Diamagnetism and the Landau bound combined

(a) A particle in the plane has H = Π² + V, where Π = p − A and ħ = 2m = 1. The field curl A is B = 8r², and V = r² − 1/(2r). Enclose its lowest energy E₀ over all angular momenta.
(b) As in (a), with V = r² − 1/r.

Bounds are rounded outwards (lower ones down, upper ones up). Gaps and percentages come from the rounded numbers as printed.

(a) As [Π₁, Π₂] = iB, Π² − B is a square. By the diamagnetic inequality also Π² ≥ div W − W² for any radial field W, with div W = W′ + W/r. Mixing them in shares θ and 1 − θ gives H ≥ U = V + θB + (1 − θ)(div W − W²).

θ = 0 with W = 2r/3 + 1/2 has
  U = r² − 1/(2r) + (−4r²/9 − 2r/3 + 13/12 + 1/(2r)) = 5r²/9 − 2r/3 + 13/12
  U − 7/8 = 5r²/9 − 2r/3 + 5/24 = (5/9)(r − 3/5)² + 1/120 ≥ 0
so E₀ ≥ 7/8 > 0.87.

θ = 1/4 with W = 3r/2 + 2/3 has
  U = r² − 1/(2r) + (1/4)·8r² + (3/4)(−9r²/4 − 2r + 23/9 + 2/(3r)) = 21r²/16 − 3r/2 + 23/12
  U − 125/84 = 21r²/16 − 3r/2 + 3/7 = (21/16)(r − 4/7)² ≥ 0
so E₀ ≥ 125/84 > 1.48.

Upper bound. Take A azimuthal, of size 2r³. Radial states see the potential 4r⁶ + r² − 1/(2r). The state ψ = e^(−a²r²/2) has ⟨rⁿ⁺²⟩/⟨rⁿ⟩ = (n + 2)/(2a²) and ⟨r⟩ = √π/(2a), and kinetic energy a². So ⟨H⟩ = a² + 24/a⁶ + 1/a² − √π·a/2, which has a minimum near a = 1.80, and a = 7/4 gives E₀ ≤ 49/16 + 98304/117649 + 16/49 − 7√π/8 < 2.68.

So 1.48 ≤ E₀ ≤ 2.68, a gap of 31% of ⟨Π²⟩ (3.82). Numerically (uncertified) E₀ ≈ 2.577. On the same scale the lower bounds 0.87 and 1.48 miss it by 45% and 29%, and the upper by 2.7%.

(b) θ = 0 with W = r/2 + 1 has
  U = r² − 1/r + (−r²/4 − r + 1/r) = 3r²/4 − r
  U + 1/3 = 3r²/4 − r + 1/3 = (3/4)(r − 2/3)² ≥ 0
so E₀ ≥ −1/3 > −0.34.

θ = 1/4 with W = r + 4/3 has
  U = r² − 1/r + (1/4)·8r² + (3/4)(−r² − 8r/3 + 2/9 + 4/(3r)) = 9r²/4 − 2r + 1/6
  U + 5/18 = 9r²/4 − 2r + 4/9 = (9/4)(r − 4/9)² ≥ 0
so E₀ ≥ −5/18 > −0.28.

Upper bound. Take A azimuthal, of size 2r³. Radial states see the potential 4r⁶ + r² − 1/r. The state ψ = e^(−a²r²/2) has ⟨rⁿ⁺²⟩/⟨rⁿ⟩ = (n + 2)/(2a²) and ⟨r⟩ = √π/(2a), and kinetic energy a². So ⟨H⟩ = a² + 24/a⁶ + 1/a² − √π·a, which has a minimum near a = 1.89, and a = 2 gives E₀ ≤ 4 + 3/8 + 1/4 − 2√π = 37/8 − 2√π < 1.09.

So −0.28 ≤ E₀ ≤ 1.09, a gap of 33% of ⟨Π²⟩ (4.19). Numerically (uncertified) E₀ ≈ 0.905. On the same scale the lower bounds −0.34 and −0.28 miss it by 30% and 28%, and the upper by 4.4%.